A dodecomino in the magnetic field B = 1.5

· ■ ■ · ·
· ■ ■ ■ ·
■ ■ ■ ■ ■
· ■ ■ · ·

These unit squares have the origin at the picture's lower left corner. Bound the lowest eigenvalue λ₁ of the continuum (−i∇ − A)², with curl A = B and hard walls.

Bounds, including that on |A|, are rounded outwards (lower ones down, upper ones up). Percentages come from the printed bounds.

The flux is 1.5×12/2π = 2.86 quanta. Take A = B(−0.6y + 1.2, 0.4x − 0.9).

hull corner | A/B | squared
(3, 4) | (−1.2, 0.3) | 1.53
(1, 4) | (−1.2, −0.5) | 1.69
(0, 2) | (0, −0.9) | 0.81
(0, 1) | (0.6, −0.9) | 1.17
(1, 0) | (1.2, −0.5) | 1.69
(3, 0) | (1.2, 0.3) | 1.53
(5, 1) | (0.6, 1.1) | 1.57
(5, 2) | (0, 1.1) | 1.21

So |A| ≤ 1.3B, and by the triangle inequality no √λₙ moves faster than 1.3 per unit of B. If the bound so carried for level n exceeds Ritz value n − 1, Lehmann–Goerisch restores tight lower bounds below n. Each step thus spends at least one level. At B = 0, where Lehmann–Goerisch starts the chain from Liu's bound on a higher level, 2.1780 ≤ λ₁ ≤ 2.1783. Each row carries one bound to the next field, checks it against the Ritz value below it, and encloses λ₁ there.

at the old B | new B | carried bound | Ritz | λ₁
λ₁₉ ≥ 26.57 | 0.1 | (√26.57 − 0.13)² ≥ 25.24 | λ₁₈ ≤ 25.05 | 2.179 to 2.180
λ₁₈ ≥ 24.82 | 0.11 | (√24.82 − 0.013)² ≥ 24.69 | λ₁₇ ≤ 24.41 | 2.179 to 2.181
λ₁₇ ≥ 24.24 | 0.2 | (√24.24 − 0.117)² ≥ 23.10 | λ₁₆ ≤ 22.94 | 2.183 to 2.185
λ₁₅ ≥ 22.37 | 0.39 | (√22.37 − 0.247)² ≥ 20.09 | λ₁₄ ≤ 19.91 | 2.199 to 2.201
λ₁₄ ≥ 19.89 | 0.44 | (√19.89 − 0.065)² ≥ 19.31 | λ₁₃ ≤ 19.21 | 2.205 to 2.207
λ₁₃ ≥ 19.03 | 0.56 | (√19.03 − 0.156)² ≥ 17.69 | λ₁₂ ≤ 17.59 | 2.223 to 2.224
λ₁₂ ≥ 17.52 | 0.71 | (√17.52 − 0.195)² ≥ 15.92 | λ₁₁ ≤ 15.86 | 2.250 to 2.251
λ₁₁ ≥ 15.74 | 0.77 | (√15.74 − 0.078)² ≥ 15.12 | λ₁₀ ≤ 15.05 | 2.263 to 2.264
λ₁₀ ≥ 14.96 | 0.82 | (√14.96 − 0.065)² ≥ 14.46 | λ₉ ≤ 14.37 | 2.274 to 2.275
λ₉ ≥ 14.21 | 0.93 | (√14.21 − 0.143)² ≥ 13.15 | λ₈ ≤ 13.04 | 2.301 to 2.303
λ₈ ≥ 12.97 | 1.11 | (√12.97 − 0.234)² ≥ 11.33 | λ₇ ≤ 11.25 | 2.353 to 2.354
λ₇ ≥ 11.13 | 1.12 | (√11.13 − 0.013)² ≥ 11.04 | λ₆ ≤ 10.92 | 2.356 to 2.358
λ₆ ≥ 10.83 | 1.33 | (√10.83 − 0.273)² ≥ 9.107 | λ₅ ≤ 8.933 | 2.428 to 2.430
λ₅ ≥ 8.874 | 1.48 | (√8.874 − 0.195)² ≥ 7.750 | λ₄ ≤ 7.685 | 2.487 to 2.488
λ₄ ≥ 7.610 | 1.5 | (√7.610 − 0.026)² ≥ 7.467 | λ₃ ≤ 5.820 | 2.49553 to 2.49594

After 15 steps with 2006 quintic functions (7.5 s), 2.49553 ≤ λ₁ ≤ 2.49594, a width of 0.13% of the magnetic shift, which is about 2.49594 − 2.1780 = 0.31794. Also 4.193 ≤ λ₂ ≤ 4.195 and 5.817 ≤ λ₃ ≤ 5.820. The Landau bound λ₁ ≥ B reaches 60% of λ₁, and the diamagnetic bound, which is the field-free 2.1780, reaches 87%. Uncertified, the field-free state has the position covariance C ≈ [0.284, 0.017; 0.017, 0.387], so its shift B² det C/tr C ≈ 0.368 in the best linear gauge is 1.16 times the true one.